17 free fermions in a floor plan of twelve rectangles

A · B ·
C D E F
G H I J
K L · ·

The lettered columns are 2, 3, 1 and 2 wide, and the rows, from the top, 2, 3, 2 and 1 high. Spinless fermions fill the lowest 17 levels λₙ of the continuum −∇² in their union, which has hard walls. Bound each level and the total energy. How evenly do they spread?

Bounds are rounded outwards (lower ones down, upper ones up). Gaps and percentages come from the printed bounds.

With area 51, the Li–Yau bound on the sum is 2π×17²/51 ≥ 35.60. Cutting the region into rectangles, and freeing each side that isn't entirely wall, lowers every level. A rectangle's levels are π² times the sum of (half-waves/length)² along x and y:

piece | size | hard on | levels/π²
A | 2×2 | left, right, top | (1/2)² + (1/4)² = 5/16; too high: (1/2)² + (3/4)² = 13/16
B | 1×2 | left, right, top | too high: 1 + (1/4)² = 17/16
CDEFGHIJ | 8×5 | left, right | (1/8)² + 0 = 1/64; (1/8)² + (1/5)² = 89/1600; (1/4)² + 0 = 1/16; (1/4)² + (1/5)² = 41/400; (3/8)² + 0 = 9/64; (1/8)² + (2/5)² = 281/1600; (3/8)² + (1/5)² = 289/1600; (1/4)² + (2/5)² = 89/400; (1/2)² + 0 = 1/4; (1/2)² + (1/5)² = 29/100; (3/8)² + (2/5)² = 481/1600; (1/8)² + (3/5)² = 601/1600; (5/8)² + 0 = 25/64; (1/2)² + (2/5)² = 41/100; too high: (1/4)² + (3/5)² = 169/400
KL | 5×1 | left, right, bottom | (1/5)² + (1/2)² = 29/100; (2/5)² + (1/2)² = 41/100; too high: (3/5)² + (1/2)² = 61/100

Hard partitions raise every level:

piece | size | levels/π²
A | 2×2 | (1/2)² + (1/2)² = 1/2; too high: (1/2)² + 1 = 5/4
B | 1×2 | too high: 1 + (1/2)² = 5/4
CDEFGHIJ | 8×5 | (1/8)² + (1/5)² = 89/1600; (1/4)² + (1/5)² = 41/400; (1/8)² + (2/5)² = 281/1600; (3/8)² + (1/5)² = 289/1600; (1/4)² + (2/5)² = 89/400; (1/2)² + (1/5)² = 29/100; (3/8)² + (2/5)² = 481/1600; (1/8)² + (3/5)² = 601/1600; (1/2)² + (2/5)² = 41/100; (1/4)² + (3/5)² = 169/400; (5/8)² + (1/5)² = 689/1600; (3/8)² + (3/5)² = 801/1600; (5/8)² + (2/5)² = 881/1600; (3/4)² + (1/5)² = 241/400; (1/2)² + (3/5)² = 61/100; (1/8)² + (4/5)² = 1049/1600; too high: (1/4)² + (4/5)² = 281/400
KL | 5×1 | too high: (1/5)² + 1 = 26/25

Crouzeix–Raviart levels μₙ on triangles of diameter at most h give 1/λₙ ≤ 1/μₙ + (0.1893h)² (Liu). This proves λ₁₉ ≥ 6.16, which lets the Lehmann–Goerisch method turn 18 piecewise polynomial Ritz functions into lower bounds. Level by level, there are four lower bounds and two upper ones:

n | ≥ cut | ≥ enclosing 8×8 box | ≥ Liu | ≥ Lehmann | ≤ Ritz | ≤ partitioned
1 | 0.154 | 0.308 | 0.465 | 0.46796 | 0.46797 | 0.549
2 | 0.548 | 0.771 | 0.927 | 0.93226 | 0.93227 | 1.012
3 | 0.616 | 0.771 | 1.334 | 1.34476 | 1.34477 | 1.734
4 | 1.011 | 1.233 | 1.678 | 1.68839 | 1.68840 | 1.783
5 | 1.387 | 1.542 | 1.897 | 1.91692 | 1.91694 | 2.196
6 | 1.733 | 1.542 | 2.449 | 2.47652 | 2.47654 | 2.863
7 | 1.782 | 2.004 | 2.675 | 2.70044 | 2.70045 | 2.968
8 | 2.195 | 2.004 | 2.785 | 2.81078 | 2.81080 | 3.708
9 | 2.467 | 2.621 | 3.258 | 3.30298 | 3.30301 | 4.047
10 | 2.862 | 2.621 | 3.609 | 3.65694 | 3.65696 | 4.170
11 | 2.862 | 2.775 | 3.806 | 3.86110 | 3.86116 | 4.251
12 | 2.967 | 3.084 | 4.097 | 4.15762 | 4.15772 | 4.935
13 | 3.084 | 3.084 | 4.294 | 4.36243 | 4.36250 | 4.941
14 | 3.707 | 3.855 | 4.683 | 4.75788 | 4.75805 | 5.435
15 | 3.855 | 3.855 | 4.910 | 4.99179 | 4.99199 | 5.947
16 | 4.046 | 4.009 | 5.355 | 5.45477 | 5.45522 | 6.021
17 | 4.046 | 4.009 | 5.534 | 5.64697 | 5.64773 | 6.471

Below, bracketing sums the cut and partitioned columns, and the finer Liu row and the last row sum theirs. The other rows are separate runs. Rows with a polynomial degree use Lehmann–Goerisch and Ritz, on meshes that are plain or graded towards the re-entrant corners. Liu's totals are compared with the last upper bound.

method | size | total ≥ | total ≤ | gap/upper | time
bracketing | 4 and 4 pieces | 39.3 | 63.1 | 38% | –
Liu, h = 1.0 | 398 edges | 44.94 | – | 18% | 40 ms
Liu, h = 0.25 | 6632 edges | 53.75 | – | 1.4% | 0.7 s
degree 2 | 119 functions | no bound, as Ritz value 18 is 6.595 | 58.09 | – | 6 ms
degree 3 | 283 functions | 52.8 | 54.9 | 3.8% | 30 ms
degree 3, graded | 727 functions | 53.4 | 54.8 | 2.6% | 70 ms
degree 5, graded | 3341 functions | 54.5305 | 54.5325 | 0.0037% | 0.2 s

A uniform gas would have 0.333 particles per unit area. The trial determinant has these densities, uncertified and rounded one by one:

0.25    · 0.01    ·
0.36 0.40 0.41 0.31
0.37 0.46 0.36 0.28
0.20 0.23    ·    ·